BeC₃²¹⁺ as a triangle with a tail: a two-sided bound from Temple's inequality, with the next level bounded by Sturmians

An electron moves around these fixed nuclei, with positions (x, y, z) in bohr:
  1: charge 4 at (0.052, 0, 0)
  2: charge 6 at (−0.156, 0.12, 0)
  3: charge 6 at (−0.156, −0.12, 0)
  4: charge 6 at (0.297, 0, 0)
E is the ground-state energy. In atomic units, without the constant repulsion between the nuclei, H = −∇²/2 + V, where V is the sum over the nuclei of −(charge)/(distance from the nucleus). Write Δ for ∇².
A variational calculation with many Gaussians gives E ≈ −79.88 (computed). It guides the search, but the proof does not rely on it. The task is to bound E from both sides, without a basis set. Proved bounds are rounded outwards at each step, and the window comes from the printed bounds.

Let E₁ be the next level among states that are even in y and z, as the lowest one is. On these states (H − E)(H − E₁) ≥ 0, as no level lies between. For a trial state with mean ⟨H⟩ < E₁ and variance σ² = ⟨H²⟩ − ⟨H⟩², that gives
  ⟨H⟩ − σ²/(E₁ − ⟨H⟩) ≤ E ≤ ⟨H⟩ (Temple's inequality).
E₁ may be replaced by a proved lower bound that is still above ⟨H⟩, but not by a variational estimate, which is too high. So first bound E₁ from below.

Let T = (k² − ∇²)/2. By the Birman–Schwinger principle, H has as many levels below −k²/2 as −kT⁻¹V has eigenvalues above k. For one nucleus of charge Z, that operator's eigenvalues are Z/n, and its eigenfunctions are the Sturmians of shell n, which are hydrogen-like orbitals that all have the exponent k. Keep the shells n ≤ N on each nucleus, and raise its other eigenvalues to Z/(N + 1). In the inner product ⟨f|T|g⟩, that gives
  −kT⁻¹V ≤ C + F,
where the number C is the sum of Z/(N + 1) over the nuclei, and F is the sum of Z(1/n − 1/(N + 1)) times the projection on each shell that is kept. F has finite rank, so its eigenvalues are those of a small matrix of the Sturmians' overlaps. These are polynomials times exponentials, such as (1 + kR) exp(−kR) for two 1s Sturmians a distance R apart. If C plus F's second largest eigenvalue on these states is at most k, then E₁ ≥ −k²/2. Each step tries one more shell on each group of nuclei, up to N = 3, and keeps the best if it gains enough. Here are the smallest such k, rounded up, as shells are added, where N is listed for the groups of nuclei {1}, {2, 3} and {4}:
  N | size of the matrix | C | k | F's two largest eigenvalues | −k²/2, rounded down
  1, 1, 1 | 3 | 11.000 | 14.1 | 3.646, 3.044 | −99.5
  2, 1, 1 | 5 | 10.333 | 13.6 | 4.058, 3.262 | −92.5
  1, 2, 1 | 6 | 9.000 | 12.3 | 5.446, 3.223 | −75.7 (kept)
  1, 1, 2 | 5 | 10.000 | 13.7 | 4.157, 3.621 | −93.9
  2, 2, 1 | 8 | 8.333 | 12 | 5.970, 3.575 | −72.0
  1, 3, 1 | 12 | 8.000 | 11.8 | 6.506, 3.720 | −69.7 (kept)
  1, 2, 2 | 8 | 8.000 | 12.1 | 5.633, 4.097 | −73.3
  2, 3, 1 | 14 | 7.333 | 11.6 | 7.041, 4.150 | −67.3
  1, 3, 2 | 14 | 7.000 | 11.5 | 6.760, 4.475 | −66.2 (kept)
  2, 3, 2 | 16 | 6.333 | 11.3 | 7.344, 4.880 | −63.9 (kept)
  1, 3, 3 | 18 | 6.500 | 11.4 | 7.055, 4.867 | −65.0
  3, 3, 2 | 20 | 6.000 | 11.2 | 7.699, 5.157 | −62.8 (kept)
  2, 3, 3 | 20 | 5.833 | 11.2 | 7.678, 5.255 | −62.8
  3, 3, 3 | 24 | 5.500 | 11.1 | 8.042, 5.527 | −61.7 (kept)
At k = 11.1, the condition was verified in interval arithmetic, which proves E₁ ≥ −61.7.

Terms that are alike share a coefficient, and are written as sums:
  Σ is over all the nuclei
  Σ_A is over nucleus 1
  Σ_B is over nuclei 2 and 3
  Σ_C is over nucleus 4
  Σ_K is over the pairs (1, 2) and (1, 3), 0.24 apart
  Σ_L is over the pair (1, 4), 0.25 apart
  Σ_M is over the pair (2, 3), 0.24 apart
  Σ_T is over the triple (1, 2, 3)
Inside a sum, a, b and d are the electron's distances from the first, second and third nucleus. So |∇a| = 1 and Δa = 2/a, and c = ∇a·∇b is the cosine of the angle between the directions to the two nuclei. Also r² = x² + y² + z².

Now take ψ = P, with P a combination of Slater-like functions, so that Hψ = VP − ΔP/2. The variance is the mean square of Hψ/ψ − ⟨H⟩, the deviation of the local energy. The tables of regions show where that is large, but do not steer the search. Each round scans a fixed list of functions, with exponents and constants sized from the variational calculation, skipping any that are nearly combinations of those in use. Of the candidates that do not raise ⟨H⟩ too far, it keeps the one that gives the least σ². The others shown are sampled afterwards, favouring a low σ² or ⟨H⟩ but leaving out near-ties with the one kept. These rounds are only computed, and the last state is then treated rigorously.

Using the computed E, draw an exponent at random near 0.9√(−2E), and round it. Start with equal orbitals on all the nuclei, P = Σ(exp(−11a)).
Then ⟨H⟩ ≈ −75.4 and σ² ≈ 1500. Temple's correction is about 1500/14 ≈ 110.

Round 1. The variance comes from these regions:
  region | probability | share of σ² | mean deviation there
  within 0.1 of nucleus 1 | 10% | 33% | 22
  within 0.1 of nucleus 2 or 3 | 17% | 31% | 15
  within 0.1 of nucleus 4 | 7% | 24% | 43
  in between | 63% | 12% | −12
  over 0.3 from every nucleus | 3% | under 0.5% | −5
Some of the candidates have these Laplacians:
  f = Σ_M((a + b) exp(−5.5a − 5.5b)), Δf = Σ_M((2/a − 11(a + b)/a + 2/b − 11(a + b)/b − 22(1 + c) + 60.5(1 + c)(a + b)) exp(−5.5a − 5.5b)).
  f = Σ_K(exp(−5.5a − 5.5b)/(a + b)), Δf = Σ_K((−11/(a(a + b)) − 11/(b(a + b)) + 60.5(1 + c)/(a + b) − 2/(a(a + b)²) − 2/(b(a + b)²) + 22(1 + c)/(a + b)² + 4(1 + c)/(a + b)³) exp(−5.5a − 5.5b)).
  f = Σ_L(exp(−11b)/(0.2 + a)), Δf = Σ_L((−22/(b(0.2 + a)) + 121/(0.2 + a) − 2/(a(0.2 + a)²) + 22c/(0.2 + a)² + 2/(0.2 + a)³) exp(−11b)).
With the coefficients that minimize σ² for each of the 90 candidates, the results include:
  function | its coefficient | ⟨H⟩ | σ²
  Σ_M((a + b) exp(−5.5a − 5.5b)) | 17 | −76.98 | 232
  Σ_T(exp(−3.7a − 3.7b − 3.7d)) | 14 | −79.27 | 106
  Σ_K(exp(−5.5a − 5.5b)/(a + b)) | 0.13 | −76.20 | 1430
  Σ_L(exp(−11b)/(0.2 + a)) | −0.17 | −76.64 | 1430
Keep Σ_T(exp(−3.7a − 3.7b − 3.7d)). Rounded, P = Σ(exp(−11a)) + 14 Σ_T(exp(−3.7a − 3.7b − 3.7d)).
Then ⟨H⟩ ≈ −79.3 and σ² ≈ 110. Temple's correction is about 110/18 ≈ 6.1.

Round 2. The variance comes from these regions:
  region | probability | share of σ² | mean deviation there
  within 0.1 of nucleus 1 | 10% | 40% | 10
  within 0.1 of nucleus 2 or 3 | 19% | 13% | −3
  within 0.1 of nucleus 4 | 1% | 12% | 9
  in between | 67% | 35% | −1
  over 0.3 from every nucleus | 3% | under 0.5% | −0.8
Some of the candidates have these Laplacians:
  f = Σ_L((a² − b²) exp(−20a)), Δf = Σ_L((−120a + 40b²/a + 400a² − 400b² + 80bc) exp(−20a)).
  f = Σ_K(a exp(−11b)), Δf = Σ_K((2/a − 22a/b + 121a − 22c) exp(−11b)).
  f = Σ_A(exp(−20a)), Δf = Σ_A((400 − 40/a) exp(−20a)).
  f = Σ_L(exp(−11a − 5.5b)), Δf = Σ_L((−22/a − 11/b + 151.25 + 121c) exp(−11a − 5.5b)).
  f = Σ_M(b exp(−11a) + a exp(−11b)), Δf = Σ_M((2/b − 22b/a + 121b − 22c) exp(−11a) + (2/a − 22a/b + 121a − 22c) exp(−11b)).
With the coefficients that minimize σ² for each of the 89 candidates, the results include:
  function | its coefficient | ⟨H⟩ | σ²
  Σ_L((a² − b²) exp(−20a)) | 7.2 | −79.51 | 60.3
  Σ_K(a exp(−11b)) | 10 | −79.06 | 41.1
  Σ_K(exp(−5.5a − 5.5b)/(a + b)) | −0.31 | −79.56 | 67.7
  Σ_A(exp(−20a)) | −0.41 | −79.44 | 69.9
  Σ_L(exp(−11a − 5.5b)) | −1.1 | −79.24 | 100
  Σ_M(b exp(−11a) + a exp(−11b)) | 8.1 | −79.23 | 49.8
Keep Σ_K(a exp(−11b)). Rounded, P = Σ(exp(−11a)) + 30 Σ_T(exp(−3.7a − 3.7b − 3.7d)) + 10 Σ_K(a exp(−11b)).
Then ⟨H⟩ ≈ −79.1 and σ² ≈ 42. Temple's correction is about 42/17 ≈ 2.5.

Round 3. The variance comes from these regions:
  region | probability | share of σ² | mean deviation there
  within 0.1 of nucleus 1 | 7% | 18% | within ±0.5
  within 0.1 of nucleus 2 or 3 | 22% | 14% | within ±0.5
  within 0.1 of nucleus 4 | under 0.5% | 6% | −16
  in between | 67% | 59% | within ±0.5
  over 0.3 from every nucleus | 4% | 3% | 4
Some of the candidates have these Laplacians:
  f = Σ_L(exp(−5.5a − 5.5b)), Δf = Σ_L((−11/a − 11/b + 60.5(1 + c)) exp(−5.5a − 5.5b)).
  f = x² exp(−11√(0.1 + r²))/(0.1 + r²), Δf = (2/(0.1 + r²) − 77x²/((0.1 + r²)√(0.1 + r²)) − 14x²/(0.1 + r²)² + 121r²x²/(0.1 + r²)² + 55r²x²/((0.1 + r²)²√(0.1 + r²)) + 8r²x²/(0.1 + r²)³) exp(−11√(0.1 + r²)).
  f = Σ_K((b² − a²) exp(−30b)), Δf = Σ_K((60a²/b − 180b − 900a² + 120ac + 900b²) exp(−30b)).
  f = x exp(−20√(0.03 + r²)), Δf = (400r²x/(0.03 + r²) + 20r²x/((0.03 + r²)√(0.03 + r²)) − 100x/√(0.03 + r²)) exp(−20√(0.03 + r²)).
With the coefficients that minimize σ² for each of the 88 candidates, the results include:
  function | its coefficient | ⟨H⟩ | σ²
  Σ_L(exp(−5.5a − 5.5b)) | 11 | −79.68 | 21.9
  x² exp(−11√(0.1 + r²))/(0.1 + r²) | 44 | −79.16 | 38.3
  Σ_K((b² − a²) exp(−30b)) | 3.3 | −79.02 | 39.3
  x exp(−20√(0.03 + r²)) | 330 | −79.35 | 29.3
Keep Σ_L(exp(−5.5a − 5.5b)). Rounded, P = Σ(exp(−11a)) + 50 Σ_T(exp(−3.7a − 3.7b − 3.7d)) + 17 Σ_K(a exp(−11b)) + 10 Σ_L(exp(−5.5a − 5.5b)).
Then ⟨H⟩ ≈ −79.7 and σ² ≈ 22. Temple's correction is about 22/18 ≈ 1.2.

Round 4. The variance comes from these regions:
  region | probability | share of σ² | mean deviation there
  within 0.1 of nucleus 1 | 8% | 15% | 2
  within 0.1 of nucleus 2 or 3 | 19% | 24% | −2
  within 0.1 of nucleus 4 | 1% | 1% | 0.2
  in between | 68% | 54% | within ±0.05
  over 0.3 from every nucleus | 4% | 6% | 4
Some of the candidates have these Laplacians:
  f = Σ_M((a − b)² exp(−5.5a − 5.5b)), Δf = Σ_M((4(a − b)/a − 11(a − b)²/a − 4(a − b)/b − 11(a − b)²/b + 4(1 − c) + 60.5(1 + c)(a − b)²) exp(−5.5a − 5.5b)).
  f = Σ_A(a² exp(−11a)), Δf = Σ_A((6 − 66a + 121a²) exp(−11a)).
  f = Σ_K((a² − b²) exp(−30a)), Δf = Σ_K((−180a + 60b²/a + 900a² − 900b² + 120bc) exp(−30a)).
  f = y² exp(−11√(0.03 + r²))/(0.03 + r²), Δf = (2/(0.03 + r²) − 77y²/((0.03 + r²)√(0.03 + r²)) − 14y²/(0.03 + r²)² + 121r²y²/(0.03 + r²)² + 55r²y²/((0.03 + r²)²√(0.03 + r²)) + 8r²y²/(0.03 + r²)³) exp(−11√(0.03 + r²)).
  f = Σ_B(exp(−30a)), Δf = Σ_B((900 − 60/a) exp(−30a)).
With the coefficients that minimize σ² for each of the 87 candidates, the results include:
  function | its coefficient | ⟨H⟩ | σ²
  Σ_M((a − b)² exp(−5.5a − 5.5b)) | 170 | −79.77 | 17.1
  Σ_A(a² exp(−11a)) | 30 | −79.69 | 20.5
  Σ_K((a² − b²) exp(−30a)) | 2.6 | −79.72 | 19.5
  y² exp(−11√(0.03 + r²))/(0.03 + r²) | 12 | −79.74 | 15.6
  Σ_B(exp(−30a)) | no gain (meaning under about 1%)
Keep y² exp(−11√(0.03 + r²))/(0.03 + r²). Rounded, P = Σ(exp(−11a)) + 45 Σ_T(exp(−3.7a − 3.7b − 3.7d)) + 15 Σ_K(a exp(−11b)) + 10 Σ_L(exp(−5.5a − 5.5b)) + 10y² exp(−11√(0.03 + r²))/(0.03 + r²).
Then ⟨H⟩ ≈ −79.74 and σ² ≈ 16. Temple's correction is about 16/18 ≈ 0.89.

Round 5. The variance comes from these regions:
  region | probability | share of σ² | mean deviation there
  within 0.1 of nucleus 1 | 9% | 17% | 1
  within 0.1 of nucleus 2 or 3 | 18% | 30% | −2
  within 0.1 of nucleus 4 | 1% | 1% | 1.6
  in between | 68% | 44% | 0.2
  over 0.3 from every nucleus | 4% | 8% | 4
Some of the candidates have these Laplacians:
  f = Σ_C(exp(−20a)), Δf = Σ_C((400 − 40/a) exp(−20a)).
  f = Σ_B(exp(−11a)), Δf = Σ_B((121 − 22/a) exp(−11a)).
  f = Σ_M(exp(−5.5a − 5.5b)/(a + b)), Δf = Σ_M((−11/(a(a + b)) − 11/(b(a + b)) + 60.5(1 + c)/(a + b) − 2/(a(a + b)²) − 2/(b(a + b)²) + 22(1 + c)/(a + b)² + 4(1 + c)/(a + b)³) exp(−5.5a − 5.5b)).
  f = Σ_L(a² exp(−11b)), Δf = Σ_L((6 − 22a²/b + 121a² − 44ac) exp(−11b)).
With the coefficients that minimize σ² for each of the 86 candidates, the results include:
  function | its coefficient | ⟨H⟩ | σ²
  Σ_C(exp(−20a)) | no gain
  Σ_B(exp(−11a)) | 4.2 | −79.82 | 9.98
  Σ_M(exp(−11b)/(0.5 + a) + exp(−11a)/(0.5 + b)) | 1.9 | −79.81 | 11.2
  Σ_M(exp(−5.5a − 5.5b)/(a + b)) | 0.27 | −79.75 | 15.1
  Σ_L(a² exp(−11b)) | no gain
Keep Σ_B(exp(−11a)). Rounded, P = Σ(exp(−11a)) + 70 Σ_T(exp(−3.7a − 3.7b − 3.7d)) + 12 Σ_K(a exp(−11b)) + 20 Σ_L(exp(−5.5a − 5.5b)) + 20y² exp(−11√(0.03 + r²))/(0.03 + r²) + 4 Σ_B(exp(−11a)).
Then ⟨H⟩ ≈ −79.83 and σ² ≈ 10. Temple's correction is about 10/18 ≈ 0.56.

Round 6. The variance comes from these regions:
  region | probability | share of σ² | mean deviation there
  within 0.1 of nucleus 1 | 9% | 17% | 0.6
  within 0.1 of nucleus 2 or 3 | 18% | 16% | −0.8
  within 0.1 of nucleus 4 | 1% | 8% | 2
  in between | 68% | 54% | within ±0.05
  over 0.3 from every nucleus | 4% | 5% | 2.6
Some of the candidates have these Laplacians:
  f = Σ_K(ab exp(−10a − 10b)), Δf = Σ_K((2a/b + 2b/a − 20a(2 + c) − 20b(2 + c) + 2c + 200ab(1 + c)) exp(−10a − 10b)).
  f = Σ_K(exp(−11b)/(0.2 + a)), Δf = Σ_K((−22/(b(0.2 + a)) + 121/(0.2 + a) − 2/(a(0.2 + a)²) + 22c/(0.2 + a)² + 2/(0.2 + a)³) exp(−11b)).
  f = Σ_C(exp(−11a)/(0.2 + a)), Δf = Σ_C((−22/(a(0.2 + a)) + 121/(0.2 + a) − 2/(a(0.2 + a)²) + 22/(0.2 + a)² + 2/(0.2 + a)³) exp(−11a)).
With the coefficients that minimize σ² for each of the 84 candidates, the results include:
  function | its coefficient | ⟨H⟩ | σ²
  Σ_B(exp(−30a)) | −0.50 | −79.811 | 8.70
  Σ_K(ab exp(−10a − 10b)) | 150 | −79.837 | 7.34
  Σ_K(exp(−11b)/(0.2 + a)) | −2.6 | −79.846 | 5.79
  Σ_C(exp(−11a)/(0.2 + a)) | 0.19 | −79.821 | 9.48
Keep Σ_K(exp(−11b)/(0.2 + a)). Rounded, P = Σ(exp(−11a)) + 36 Σ_T(exp(−3.7a − 3.7b − 3.7d)) − 7 Σ_K(a exp(−11b)) + 8 Σ_L(exp(−5.5a − 5.5b)) + 9y² exp(−11√(0.03 + r²))/(0.03 + r²) + 10.5 Σ_B(exp(−11a)) − 2.6 Σ_K(exp(−11b)/(0.2 + a)).
Then ⟨H⟩ ≈ −79.84 and σ² ≈ 5.9. Temple's correction is about 5.9/18 ≈ 0.33.
One more round still finds a gain, but only six rounds were planned, so stop here.

For the last state kept, integration with interval arithmetic on boxes, with separate bounds at the nuclei and far away, gives −79.866 ≤ ⟨H⟩ ≤ −79.815 and σ² ≤ 6.00. Temple's correction is at most 6.00/18.1 ≤ 0.332, which proves −80.198 ≤ E ≤ −79.815, a window of 0.38.